Is there a complete gap above band 3 of a hexagonal lattice with plane group p6?

An atom in the infinite continuum has H = −∇² + V with

V = 1.5 [cos x + cos y + cos(x − y)] + [cos(2x − y) + cos(x − 2y) + cos(x + y)] − 0.8 [cos(3x − 2y) + cos(2x + y) + cos(x − 3y)].

The coordinates are the phases bᵢ·r of the cell's reciprocal basis, so ∇² = ∂x² + ∂x∂y + ∂y², with energies in units of ħ²b₁²/2m. Reciprocal vectors G = (h, j) have integer entries, and |G|² = h² + hj + j². Bound Δ = min E₄(k) − max E₃(k), over the whole Brillouin zone of the primitive cell.

Bounds are rounded outwards (lower ones down, upper ones up), and squared distances are rounded up. Percentages and bounds on Δ come from the printed numbers, unless marked “before rounding” or “by slope”.

Term by term V ≥ −(1.5×3 + 1×3 + 0.8×3) = −9.9, and subdividing the cell proves V ≥ v = −3.75. Treated as separate oscillators (uncertified), the wells give no gap above band 3, to the digits shown.

well at (in units of π) | per primitive cell | V | curvatures κ | quanta √(2κ) | lowest level
(0.85, 0.24) | 6 | −3.74 | 7.02, 11.8 | 3.75, 4.86 | 0.57
(0, 0) | 1 | 5.10 | 1.65, 1.65 | 1.82, 1.82 | 6.92

Symmetry and time reversal leave 1/6 of the zone, a triangle with corners Γ = (0, 0), K′ = (2/3, −1/3) and K = (1/3, 1/3), where |k|² ≤ 1/3. Plane waves up to a cutoff give upper bounds. On the rest H(k) ≥ d(G) = (|G| − |k|max)² − 3.75. If every d exceeds 0.2, subtracting Σ V|G⟩⟨G|V/(d − 0.2) over them (Schur) gives a lower matrix, whose levels below 0.2 are lower bounds at every k. Where a coarse search puts the edges, the two matrices give:

G² up to | waves | least d | E₃ at Γ | E₄ at Γ
3 | 13 | (√4 − 0.577)² − 3.75 ≈ −1.7 | ≤ −0.395, no lower bound | ≤ 0.372, no lower bound
4 | 19 | (√7 − 0.577)² − 3.75 ≈ 0.5 | [−6.743, −0.464] | [−6.640, 0.113]
13 | 55 | (√16 − 0.577)² − 3.75 ≈ 8.0 | [−0.6011, −0.5970] | [−0.051, −0.032]
27 | 97 | (√28 − 0.577)² − 3.75 ≈ 18.5 | [−0.59930, −0.59900] | [−0.04189, −0.04132]
49 | 187 | (√52 − 0.577)² − 3.75 ≈ 40.3 | [−0.599199, −0.599198] | [−0.041703, −0.041701]

With 187 waves, the symmetry points and corners show that Δ ≤ −0.041 + 0.6 = 0.559:

k | levels for V = 0 | lower bands, roughly | E₃ | E₄
Γ | 0, 1 (×6) | −1.15, −0.60 | [−0.600, −0.599] | [−0.042, −0.041]
M = (1/2, 0) | 1/4 (×2), 3/4 (×2) | −1.03, −0.89 | [−0.650, −0.649] | [−0.041, −0.040]
K′ | 1/3 (×3), 4/3 (×3) | −0.96, −0.96 | [−0.681, −0.680] | [0.121, 0.122]

In between, use that H(k) − |k|² is affine in k. Cut the domain into six cells and freeze the three lowest states of each centre. Their top Ritz value is at least E₃ and convex in k, so the corners prove E₃ ≤ −0.520:

corners | top Ritz value there
Γ, (1/3, −1/6), (1/6, 1/6) | −0.520, −0.578, −0.577
(1/6, 1/6), (1/3, −1/6), (1/3, 1/12) | −0.592, −0.550, −0.635
(1/6, 1/6), (1/3, 1/12), K | −0.620, −0.625, −0.646
(1/3, −1/6), (1/2, 0), (1/3, 1/12) | −0.578, −0.637, −0.617
(1/3, −1/6), K′, (1/2, 0) | −0.608, −0.640, −0.587
(1/3, 1/12), (1/2, 0), K | −0.636, −0.606, −0.627

For E₄, cut the domain afresh, and in each cell add to the lower matrix a large multiple of the projector on the centre's three lowest states. That has rank three, so the least eigenvalue μ is still at most E₄. For any point c, μ − |k − c|² is concave in k, so its least value at the corners bounds the whole cell. With rounded entries this gives E₄ ≥ −0.105:

corners | μ there | c | squared distance to c | least difference
Γ, (1/3, −1/6), (1/6, 1/6) | −0.103, −0.039, −0.032 | (0.04, −0.01) | 0.002, 0.065, 0.070 | −0.105
(1/6, 1/6), (1/3, −1/6), (1/3, 1/12) | −0.031, −0.066, −0.031 | (0.28, −0.07) | 0.043, 0.008, 0.035 | −0.074
(1/6, 1/6), (1/3, 1/12), K | 0.003, −0.043, 0.097 | (1/3, 1/12) | 0.021, 0, 0.063 | −0.043
(1/3, −1/6), (1/2, 0), (1/3, 1/12) | −0.041, −0.044, −0.051 | (0.39, −0.05) | 0.024, 0.021, 0.014 | −0.065
(1/3, −1/6), K′, (1/2, 0) | −0.004, 0.089, −0.087 | (1/2, 0) | 0.084, 0.084, 0 | −0.088
(1/3, 1/12), (1/2, 0), K | −0.030, −0.077, 0.083 | (1/2, 0) | 0.021, 0, 0.084 | −0.077

Conversely, E₃ ≥ −0.599199 at Γ and E₄ ≤ −0.041701 there too, so Δ ≤ 0.557498. The slack is the distance to that, as a share of its size. Now bisect the worst cell repeatedly, each half keeping its parent's bound if that is better. Here the corner values and distances aren't rounded. For comparison, the last column uses only that √(E + 3.75) has slope at most 1 in k, with at least as many cells.

cells | max E₃ ≤ | min E₄ ≥ | Δ ≥ | slack | time | Δ ≥, by slope
1 + 1 | −0.418 | −0.221 | 0.197 | 65% | 27 ms | −1.862
6 + 6 | −0.520 | −0.104 | 0.416 | 25% | 0.2 s | −0.687
24 + 24 | −0.595 | −0.054 | 0.541 | 3.0% | 0.7 s | −0.071
100 + 100 | −0.599198 | −0.041746 | 0.557452 | 0.0083% | 3.8 s | 0.247

So 0.557452 ≤ Δ ≤ 0.557498, and the gap is complete. Before rounding, the cutoff's uncertainty in the two levels behind the upper bound makes up 2.5% of this interval. Discarding the cells whose bounds rule them out puts the maximum within 0.004 of Γ, up to symmetry.

The same proof at other depths gives:

V scaled by | max E₃ | min E₄ | Δ
0.25 | [0.659, 0.661] | [0.833, 0.834] | [0.172, 0.175]
0.5 | [0.274, 0.276] | [0.626, 0.627] | [0.350, 0.353]
0.75 | [−0.148, −0.146] | [0.336, 0.337] | [0.482, 0.485]
1 | [−0.599199, −0.599198] | [−0.041746, −0.041701] | [0.557452, 0.557498]